Two coupled potential curves

(a) A particle on the line with two internal states has H = −d²/dx² + [[V₁, C], [C, V₂]] (ħ²/2m = 1), with V₁ = x² + 4x, V₂ = 9x² and C = x/2. Enclose its lowest energy E₀.
(b) As in (a), with V₂ = 9x² + 2.

Bounds are rounded outwards (lower ones down, upper ones up). Gaps and percentages come from the rounded numbers as printed.

(a) Each channel obeys −d²/dx² ≥ W′ − W² with a W of its own. So with Uᵢ = Vᵢ + Wᵢ′ − Wᵢ², H ≥ E if U₁ > E and (U₁ − E)(U₂ − E) ≥ C² everywhere.

Take W₁ = W₂ = 15x/16 + 15/8, and E = −31/10. Then
  U₁ − E = 31x²/256 + 31x/64 + 167/320 = (31/256)(x + 2)² + 3/80
  U₂ − E = 2079x²/256 − 225x/64 + 167/320
  (U₁ − E)(U₂ − E) − C² = 64449x⁴/65536 + 28737x³/8192 + 19239x²/8192 − 16199x/10240 + 27889/102400 = (x + 2)²[(64449/65536)(x − 50/231)² + 1445/157696] + (1/16)(x − 4/5)² + 73/6400
so E₀ ≥ −31/10 = −3.1.

Take W₁ = x + 2 and W₂ = 0, and E = −76/25. Then
  U₁ − E = 1/25
  U₂ − E = 9x² + 76/25
  (U₁ − E)(U₂ − E) − C² = 11x²/100 + 76/625
so E₀ ≥ −76/25 = −3.04.

Upper bound. Put exp(−a(x − bᵢ)²/2) in channel i, with overlap exp(−a(b₁ − b₂)²/4). For a = 1, b₁ = −2 and b₂ = −3/2, the channels' energies are 1/2 + 1/2 − 4 = −3 and 1/2 + 9/2 + 81/4 = 101/4, and their coupling is −7e^(−1/16)/8. So E₀ ≤ 89/8 − √((113/8)² + 49e^(−1/8)/64) < −3.02389.

So −3.04000 ≤ E₀ ≤ −3.02389, a gap of 1.6% of the height above the lower adiabatic curve's minimum (1.00). Numerically (uncertified) E₀ ≈ −3.024121. On the same scale the lower bounds −3.10000 and −3.04000 miss it by 7.6% and 1.6%, and the upper by 0.023%.

(b) Take W₁ = W₂ = x + 2, and E = −61/20. Then
  U₁ − E = 1/20
  U₂ − E = 8x² − 4x + 41/20
  (U₁ − E)(U₂ − E) − C² = 3x²/20 − x/5 + 41/400 = (3/20)(x − 2/3)² + 43/1200
so E₀ ≥ −61/20 = −3.05.

Take W₁ = x + 2 and W₂ = 1, and E = −76/25. Then
  U₁ − E = 1/25
  U₂ − E = 9x² + 101/25
  (U₁ − E)(U₂ − E) − C² = 11x²/100 + 101/625
so E₀ ≥ −76/25 = −3.04.

For a = 1, b₁ = −2 and b₂ = −3/2, the channels' energies are 1/2 + 1/2 − 4 = −3 and 1/2 + 9/2 + 89/4 = 109/4, and their coupling is −7e^(−1/16)/8. So E₀ ≤ 97/8 − √((121/8)² + 49e^(−1/8)/64) < −3.0223.

So −3.0400 ≤ E₀ ≤ −3.0223, a gap of 1.8% of the height above the lower adiabatic curve's minimum (1.00). Numerically (uncertified) E₀ ≈ −3.02274. On the same scale the lower bounds −3.0500 and −3.0400 miss it by 2.7% and 1.7%, and the upper by 0.044%.